A moment hierarchy for spins 1/2 and 1 on a cuboctahedron with capped triangles

Sites 1, 3, 5, 7, 9, 12, 16, 18 have spin s = 1; sites 2, 4, 6, 8, 10, 11, 13, 14, 15, 17, 19, 20 have spin s = 1/2. H = Σ J Sᵢ·Sⱼ over 48 bonds:
J = 1 on 2–4, 2–13, 2–14, 2–19, 4–6, 4–11, 4–19, 6–8, 6–11, 6–20, 8–10, 8–15, 8–20, 10–11, 10–13, 10–15, 11–13, 13–14, 14–15, 14–17, 15–17, 17–19, 17–20, 19–20
J = −1 on the path 1–2–…–10, the path 15–16–…–19, 1–13, 1–14, 3–19, 5–11, 7–20, 9–15, 10–12, 11–12, 12–13, 14–16, 18–20
It has 2.7×10⁷ states and 48 site symmetries. Enclose its ground-state energy E₀.

Bounds are rounded outwards (lower ones down, upper ones up). Gaps and percentages come from the printed bounds.

Luttinger–Tisza. As a matrix, J + diag(μ) ⪰ 0 for μ = 1 on {1,3,5,7,9,12,16,18} and 2 on {2,4,6,8,10,11,13,14,15,17,19,20}. Then H + ½Σ μSᵢ² is a sum of squares, and E₀ ≥ −½Σ μ s(s+1) = −½(8×1×2 + 12×2×0.75) ≥ −17.0000. With s² instead, unentangled states have ⟨H⟩ ≥ −7.0000.

Or split H into solvable pieces and their symmetry images, and add up the minima. S(A) sums the spins on the sites A:
  0.5 S(2,4,19)² ≥ 0.5×(1/2)×(3/2) = 0.375 [8 images]
  −S₁·S₂ ≥ −1×(1/2) = −0.5 [24 images]
Subtract the squares' s(s+1) terms, 12×0.75 = 9. So E₀ ≥ 8×0.375 − 24×0.5 − 9 = −18. Luttinger–Tisza's optimum would make −S₁·S₂ ≈ −0.67, below its minimum.

From above, couple spins of sizes a and b to c (a ⊗ b → c), step by step. In a coupled state Sᵢ acts as gᵢS(A) (projection theorem), with g = 1 at first. Joining A to B adds the energy K times the product S(A)·S(B), where K = Σ J gᵢgⱼ over the bonds between them:
  Align S(1,3,7,9,12,16,18) to 7: g = 1/7.
  Align S(2,13,15,17) to 2: g = 1/4, inner bonds 2×1×0.25 = 0.5.
  Align S(4,20) to 1: g = 1/2.
  Align S(6,10) to 1: g = 1/2.
  Align S(8,11) to 1: g = 1/2.
  S(4,20) with S₁₉, 1 ⊗ 1/2 → 1/2: product (0.75 − 2 − 0.75)/2 = −1, K = 2×1×(1/2) = 1, energy −1; g scales by (2 − 1)/0.75 = 4/3 and −1/3.
  S(6,10) with S(8,11), 1 ⊗ 1 → 1: product (2 − 2 − 2)/2 = −1, K = 4×1×(1/2)×(1/2) = 1, energy −1; g scales by 1/2 and 1/2.
  S(2,13,15,17) with S₁₄, 2 ⊗ 1/2 → 3/2: product (3.75 − 6 − 0.75)/2 = −1.5, K = 4×1×(1/4) = 1, energy −1.5; g scales by (6 − 1.5)/3.75 = 6/5 and −1/5.
  S(1,3,7,9,12,16,18) with S(2,13,14,15,17), 7 ⊗ 3/2 → 17/2: product (80.75 − 56 − 3.75)/2 = 10.5, K = −8×1×(1/7)×(3/10) − 2×1×(−1/5)×(1/7) = −2/7, energy −3; g scales by (56 + 10.5)/80.75 = 14/17 and 3/17.
  S(1,2,3,7,9,12…18) with S(4,19,20), 17/2 ⊗ 1/2 → 9: product (90 − 80.75 − 0.75)/2 = 4.25, K = 2×1×(9/170)×(2/3) + 2×1×(−1/3)×(9/170) − 3×1×(2/17)×(2/3) − 2×1×(−1/3)×(2/17) = −31/255, energy −31/60; g scales by (80.75 + 4.25)/90 = 17/18 and 1/18.
  S₅ with S(6,8,10,11), 1 ⊗ 1 → 2: product (6 − 2 − 2)/2 = 1, K = −2×1×(1/4) = −0.5, energy −0.5; g scales by 1/2 and 1/2.
  S(1,2,3,4,7,9,12…20) with S(5,6,8,10,11), 9 ⊗ 2 → 11: product (132 − 90 − 6)/2 = 18, K = −1×(1/27)×(1/2) + 4×1×(1/27)×(1/8) − 6×1×(1/9)×(1/8) + 4×1×(1/20)×(1/8) = −7/120, energy −1.05.
So E₀ ≤ 0.5 − 2×1 − 1.5 − 3 − 31/60 − 0.5 − 1.05 = −121/15, with S = 11.

Matrix-product states of spin 0 keeping 10, 30, 100 and 300 multiplets (12 s) certify E₀ ≤ −8.7394, −8.8460, −8.9009 and −8.9108. From below, minimize ⟨H⟩ over moments that obey ⟨O†O⟩ ≥ 0 for O in a growing span of operators, and two commutator conditions that any ground state meets. Quadratics are Sᵢ·Sⱼ, Sᵢ×Sⱼ and the symmetric traceless tensors SᵢᵃSⱼᵇ (also with i = j). Gaps are relative to the best trial energy, −8.9108:
  the identity and the 20 spins, which is Luttinger–Tisza with the best μ (10 moments, <0.1 s): E₀ ≥ −17.0000, gap 91%
  + quadratics on the 48 bonds (105 moments, 0.2 s): E₀ ≥ −9.9364, gap 12%
  + quadratics on 144 pairs within distance 2 (380 moments, 0.8 s): E₀ ≥ −9.8535, gap 11%
  + quadratics on all 190 pairs (415 moments, 1 s): E₀ ≥ −9.8449, gap 10%
  + ⟨[H, Sᵢ·Sⱼ×Sₖ]⟩ = 0 (415 moments, 0.9 s): E₀ ≥ −9.8368, gap 10%
  + ⟨[O†, [H, O]]⟩ ≥ 0 (415 moments, 3 s): E₀ ≥ −9.6655, gap 8.5%
  + Sᵢ(Sⱼ·Sₖ) and Sᵢ·Sⱼ×Sₖ on connected sites (2373 moments, 17 s): E₀ ≥ −9.2292, gap 3.6%
So −0.46146 ≤ E₀/20 ≤ −0.44554. Entanglement gains at least −7 + 8.9108 = 1.9108, and the enclosure's width, 0.3184, is 17% of that.

The quadratics gain 7.1551 in reaching −9.8449. That bound falls to −10.4407 (8% of the gain lost) without Sᵢ·Sⱼ, falls to −10.4904 (9% of the gain lost) without Sᵢ×Sⱼ and barely changes without the tensors.

Uncertified mean ⟨Sᵢ·Sⱼ⟩ in the last relaxation (trial state in brackets), for 160 of the 190 pairs:
  distance 1: 0.206 (0.209) on 24 pairs like 1–2, −0.178 (−0.162) on 24 pairs like 2–4
  distance 2: 0.443 (0.276) on 12 pairs like 1–3, −0.007 (−0.038) on 48 pairs like 1–4, 0.056 (0.021) on 24 pairs like 2–6, 0.059 (0.056) on 12 pairs like 2–11
  distance 3: 0.077 (−0.501) on 12 pairs like 1–5
  distance 4: 0.155 (−1.107) on 4 pairs like 1–7
The pieces' gap of 102% arises as the trial state's unrounded correlations give 0.5 S(2,4,19)² ≈ 0.64 against 0.375 and −S₁·S₂ ≈ −0.21 against −0.5.

With ⟨H⟩ at most the trial energy, quadratics and commutators certify that in any ground state ⟨Sᵢ·Sⱼ⟩, averaged over the 24 pairs like 1–2, is in [0.143, 0.337], out of [−1, 0.5]. Likewise S(S+1) ≤ 145.2, so the total spin is at most 11.